Which solvable potential comes closest to a power-law potential?

In the continuum in three dimensions, H = −∇² + V(r) (ħ = 1, mass ½), with V(r) = r^(1/3). With n radial nodes, bound the levels (n = 0, ℓ = 1), (n = 1, ℓ = 0), (n = 1, ℓ = 1) and (n = 2, ℓ = 0) by pointwise comparison with solvable potentials. Errors, in brackets, are relative to the kinetic energy.

Bounds are rounded outwards (lower ones down, upper ones up). Errors and the gap come from the printed numbers.

Let U be V plus the centrifugal term. If U − W ≥ c everywhere, min–max puts each level above c plus W's level, and U − W ≤ c puts it below. Each c is proved in interval arithmetic, for rounded parameters. Only some of the forms tried are listed. On each side the last is the best, leaving aside any that barely improves on a simpler one. Errors are measured from the middle of the node count's interval.

For n = 0, ℓ = 1, U = r^(1/3) + 2/r², and a validated node count gives 1.90488 < E < 1.90489, with a kinetic energy near 0.272.
- The Coulomb form, W = s(s − 1)/r² − b/r, has the level −b²/(2n + 2s)². With s = 2 and b = 2.05: W = 2/r² − 2.05/r and U − W ≥ 2.0997, tightest at r ≈ 3.9. Adding −(2.05/4)² ≈ −0.2627 gives E ≥ 1.837 (25%).
- The Pöschl–Teller form, W = α²s(s − 1)/sinh²(αr) − α²b(b + 1) sech²(αr), has the level −α²(b − s − 2n)² if b > s + 2n. With α = 0.17, s = 1.78 and b = 5.02: W = 0.04012476/sinh²(0.17r) − 0.87336956 sech²(0.17r) and U − W ≥ 2.20067, tightest at r ≈ 2.4 and 5.8. Adding −(0.17·3.24)² ≈ −0.30338 gives E ≥ 1.8972 (2.8%).
- From below, the search found no gain from moving s away from 2 in the Coulomb form.
- The oscillator form, W = s(s − 1)/r² + b²r², has the level b(4n + 2s + 1). With s = 2 and b = 0.113: W = 2/r² + 0.012769r² and U − W ≤ 1.3931, tightest at r ≈ 4.7. Adding 0.113·5 ≈ 0.5650 gives E ≤ 1.959 (20%).
- The trigonometric Rosen–Morse form, W = s(s − 1)α²/sin²(αr) − bα cot(αr), has the level −b²/(2n + 2s)² + α²(n + s)² inside a wall at π/α. With α = 0.21, s = 2.48 and b = 2.24: W = 0.16186464/sin²(0.21r) − 0.4704 cot(0.21r) and U − W ≤ 1.84563, tightest at r ≈ 2.5 and 5.6. Adding 0.5208² − (2.24/4.96)² ≈ 0.06728 gives E ≤ 1.9130 (3.0%).
- From above, the search found no gain from moving s away from 2 in the oscillator form.
The gap is 5.8%. This is how far the two best curves lie from U:
r | 1.7 | 2.9 | 4.4 | 6.3 | 8.5
probability inside r | 2% | 16% | 50% | 85% | 98%
Pöschl–Teller, below | 0.0219 | 0.0021 | 0.0039 | 0.0010 | 0.0321
trigonometric Rosen–Morse, above | 0.0243 | 0.0019 | 0.0026 | 0.0015 | 0.0490

For n = 1, ℓ = 0, U = r^(1/3), and a validated node count gives 2.0418 < E < 2.0419, with a kinetic energy near 0.292.
- Pöschl–Teller, with α = 0.19, s = 0.86 and b = 5.06: W = −0.00434644/sinh²(0.19r) − 1.10695596 sech²(0.19r) and U − W ≥ 2.1848, tightest at r ≈ 0.97 and 6.9. Adding −(0.19·2.2)² ≈ −0.1747 gives E ≥ 2.010 (11%).
- Oscillator, with s = 1 and b = 0.0871: W = 0.00758641r² and U − W ≤ 1.5459, tightest at r ≈ 6.4. Adding 0.0871·7 ≈ 0.6097 gives E ≤ 2.156 (39%).
- Trigonometric Rosen–Morse, with α = 0.22, s = 1.56 and b = 1.77: W = 0.04228224/sin²(0.22r) − 0.3894 cot(0.22r) and U − W ≤ 1.8844, tightest at r ≈ 1.3 and 7.4. Adding 0.5632² − (1.77/5.12)² ≈ 0.1977 gives E ≤ 2.083 (14%).

For n = 1, ℓ = 1, U = r^(1/3) + 2/r², and a validated node count gives 2.2166 < E < 2.2167, with a kinetic energy near 0.317.
- Coulomb, with s = 2 and b = 3.28: W = 2/r² − 3.28/r and U − W ≥ 2.3614, tightest at r ≈ 5.5. Adding −(3.28/6)² ≈ −0.2988 gives E ≥ 2.062 (49%).
- Pöschl–Teller, with α = 0.13, s = 1.74 and b = 7.45: W = 0.02176044/sinh²(0.13r) − 1.06389725 sech²(0.13r) and U − W ≥ 2.4353, tightest at r ≈ 2.3 and 8.8. Adding −(0.13·3.71)² ≈ −0.2326 gives E ≥ 2.202 (4.6%).
- Oscillator, with s = 2 and b = 0.0737: W = 2/r² + 0.00543169r² and U − W ≤ 1.6528, tightest at r ≈ 7.8. Adding 0.0737·9 ≈ 0.6633 gives E ≤ 2.317 (32%).
- Trigonometric Rosen–Morse, with α = 0.15, s = 2.77 and b = 3.26: W = 0.11031525/sin²(0.15r) − 0.489 cot(0.15r) and U − W ≤ 2.0992, tightest at r ≈ 2.6 and 9.4. Adding 0.5655² − (3.26/7.54)² ≈ 0.1329 gives E ≤ 2.233 (5.2%).

For n = 2, ℓ = 0, U = r^(1/3), and a validated node count gives 2.3196 < E < 2.3197, with a kinetic energy near 0.331.
- Pöschl–Teller, with α = 0.14, s = 0.82 and b = 7.72: W = −0.00289296/sinh²(0.14r) − 1.31944064 sech²(0.14r) and U − W ≥ 2.4403, tightest at r ≈ 1.0 and 9.9. Adding −(0.14·2.9)² ≈ −0.1648 gives E ≥ 2.275 (13%).
- Oscillator, with s = 1 and b = 0.0632: W = 0.00399424r² and U − W ≤ 1.7576, tightest at r ≈ 9.4. Adding 0.0632·11 ≈ 0.6952 gives E ≤ 2.453 (40%).
- Trigonometric Rosen–Morse, with α = 0.16, s = 1.84 and b = 2.54: W = 0.03956736/sin²(0.16r) − 0.4064 cot(0.16r) and U − W ≤ 2.1056, tightest at r ≈ 1.5 and 11. Adding 0.6144² − (2.54/7.68)² ≈ 0.2681 gives E ≤ 2.374 (16%).

By these comparisons, the step from (n = 0, ℓ = 1) up to (n = 1, ℓ = 0) is between 0.097 and 0.186, which proves their order.